A Jastrow factor for the transverse-field Ising model on an infinite decorated chain of four sites per cell

Each site has a spin ½ with Pauli matrices X, Y, Z, and a string is a product of these. H is the sum of h over all shifts of the site numbers by multiples of 4. Enclose the ground-state energy per cell, e₀, for
  (a) h = 3Z₁Z₂ + 2Z₁Z₄ + 3Z₁Z₆ + 2Z₂Z₃ + 4Z₃Z₈ + 4Z₄Z₇ − 2X₁ − 2X₂ − 2X₃ − X₄
  (b) h = −Z₁Z₂ − Z₁Z₄ − Z₁Z₆ − Z₂Z₃ − Z₃Z₈ − Z₄Z₇ − 2X₁ − 2X₂ − X₃ − X₄

Bounds are rounded outwards (lower ones down, upper ones up). Percentages come from the rounded numbers as printed.

(a) Call a bond broken if its ZZ term is positive, and let ψ be the product of a factor x for each broken bond. No off-diagonal element of H is positive, so the least value of Hψ/ψ is a lower bound (Barta). Flipping a spin multiplies ψ by x for each of its bonds that breaks, and by 1/x for each that heals. Divide the size of each ZZ coupling into shares for its first and second site. Then Hψ/ψ is a sum over sites of a field term, the coefficient of X times those factors, and a bond term, the shares of the broken bonds minus those of the others. Each site can be minimized separately. Take
bond | x | shares of its two sites
1–2 | 1/2 | 3/2, 3/2
1–4 | 4/5 | 7/4, 1/4
1–6 | 1/2 | 3/2, 3/2
2–3 | 4/5 | 7/4, 1/4
3–8 | 1/2 | 11/4, 5/4
4–7 | 1/2 | 5/4, 11/4
Each line names a site's bonds, up to shifts, and gives its field term plus its bond term for every pattern, in binary order with 1 for broken (00, 01, 10, 11 for two bonds):
  site 1 (1–2, 1–4, 1–6), x = (1/2, 4/5, 1/2), shares (3/2, 7/4, 3/2): −2/5 − 19/4, −8/5 − 7/4, −5/8 − 5/4, −5/2 + 7/4, −8/5 − 7/4, −32/5 + 5/4, −5/2 + 7/4, −10 + 19/4; least −21/4
  site 2 (1–6, 1–2, 2–3), x = (1/2, 1/2, 4/5), shares (3/2, 3/2, 7/4): −2/5 − 19/4, −5/8 − 5/4, −8/5 − 7/4, −5/2 + 7/4, −8/5 − 7/4, −5/2 + 7/4, −32/5 + 5/4, −10 + 19/4; least −21/4
  site 3 (4–7, 2–3, 3–8), x = (1/2, 4/5, 1/2), shares (11/4, 1/4, 11/4): −2/5 − 23/4, −8/5 − 1/4, −5/8 − 21/4, −5/2 + 1/4, −8/5 − 1/4, −32/5 + 21/4, −5/2 + 1/4, −10 + 23/4; least −123/20
  site 4 (3–8, 1–4, 4–7), x = (1/2, 4/5, 1/2), shares (5/4, 1/4, 5/4): −1/5 − 11/4, −4/5 − 1/4, −5/16 − 9/4, −5/4 + 1/4, −4/5 − 1/4, −16/5 + 9/4, −5/4 + 1/4, −5 + 11/4; least −59/20
So e₀ ≥ −21/4 − 21/4 − 123/20 − 59/20 = −98/5 = −19.6.

For an upper bound, take these blocks side by side (unnormalized, with Z = 1 on ↑), repeated every four sites:
  |↑↑⟩ + 7|↓↑⟩ + |↓↓⟩ on sites 1 and 2, with ⟨X₁⟩ = ⟨X₂⟩ = 14/51, ⟨Z₁⟩ = −49/51, ⟨Z₂⟩ = 49/51, ⟨Z₁Z₂⟩ = −47/51
  |↑↑⟩ + 7|↓↑⟩ on sites 3 and 8, with ⟨X₃⟩ = 7/25, ⟨Z₃⟩ = ⟨Z₃Z₈⟩ = −24/25, ⟨X₈⟩ = 0, ⟨Z₈⟩ = 1
A term's mean is the product of its parts' means in the blocks. This gives ⟨h⟩ = 3·(−47/51) + 2·(−49/51) + 3·(−49/51)·(49/51) + 2·(49/51)·(−24/25) + 4·(−24/25) + 4·(−24/25) − 2·(14/51) − 2·(14/51) − 2·(7/25) ≤ −18.6383.

Hence −19.6 ≤ e₀ ≤ −18.6383, a gap of 5.2% of the trial energy's depth below the spectrum's mean (at 0). A ring of 12 sites gives −18.753 (uncertified).

(b) Take
bond | x | shares of its two sites
1–2 | 3/4 | 1/2, 1/2
1–4 | 4/5 | 3/4, 1/4
1–6 | 3/4 | 1/2, 1/2
2–3 | 4/5 | 3/4, 1/4
3–8 | 2/3 | 1/2, 1/2
4–7 | 2/3 | 1/2, 1/2
The site terms are
  site 1 (1–2, 1–4, 1–6), x = (3/4, 4/5, 3/4), shares (1/2, 3/4, 1/2): −9/10 − 7/4, −8/5 − 3/4, −45/32 − 1/4, −5/2 + 3/4, −8/5 − 3/4, −128/45 + 1/4, −5/2 + 3/4, −40/9 + 7/4; least −97/36
  site 2 (1–6, 1–2, 2–3), x = (3/4, 3/4, 4/5), shares (1/2, 1/2, 3/4): −9/10 − 7/4, −45/32 − 1/4, −8/5 − 3/4, −5/2 + 3/4, −8/5 − 3/4, −5/2 + 3/4, −128/45 + 1/4, −40/9 + 7/4; least −97/36
  sites 3 (4–7, 2–3, 3–8) and 4 (3–8, 1–4, 4–7), x = (2/3, 4/5, 2/3), shares (1/2, 1/4, 1/2): −16/45 − 5/4, −4/5 − 1/4, −5/9 − 3/4, −5/4 + 1/4, −4/5 − 1/4, −9/5 + 3/4, −5/4 + 1/4, −45/16 + 5/4; least −289/180
So e₀ ≥ −97/36 − 97/36 − 289/180 − 289/180 = −43/5 = −8.6.

For an upper bound, take these blocks side by side, repeated every four sites:
  6|↑↑⟩ + 2|↑↓⟩ + 2|↓↑⟩ + |↓↓⟩ on sites 1 and 2, with ⟨X₁⟩ = ⟨X₂⟩ = 28/45, ⟨Z₁⟩ = ⟨Z₂⟩ = 7/9, ⟨Z₁Z₂⟩ = 29/45
  6|↑↑⟩ + |↑↓⟩ + |↓↑⟩ on sites 3 and 8, with ⟨X₃⟩ = ⟨X₈⟩ = 6/19, ⟨Z₃⟩ = ⟨Z₈⟩ = 18/19, ⟨Z₃Z₈⟩ = 17/19
This gives ⟨h⟩ = −29/45 − (7/9)·(18/19) − (7/9)·(7/9) − (7/9)·(18/19) − 17/19 − (18/19)·(18/19) − 2·(28/45) − 2·(28/45) − 6/19 − 6/19 ≤ −7.6357.

Hence −8.6 ≤ e₀ ≤ −7.6357, a gap of 13% of the trial energy's depth below the spectrum's mean (at 0). A ring of 12 sites gives −7.694.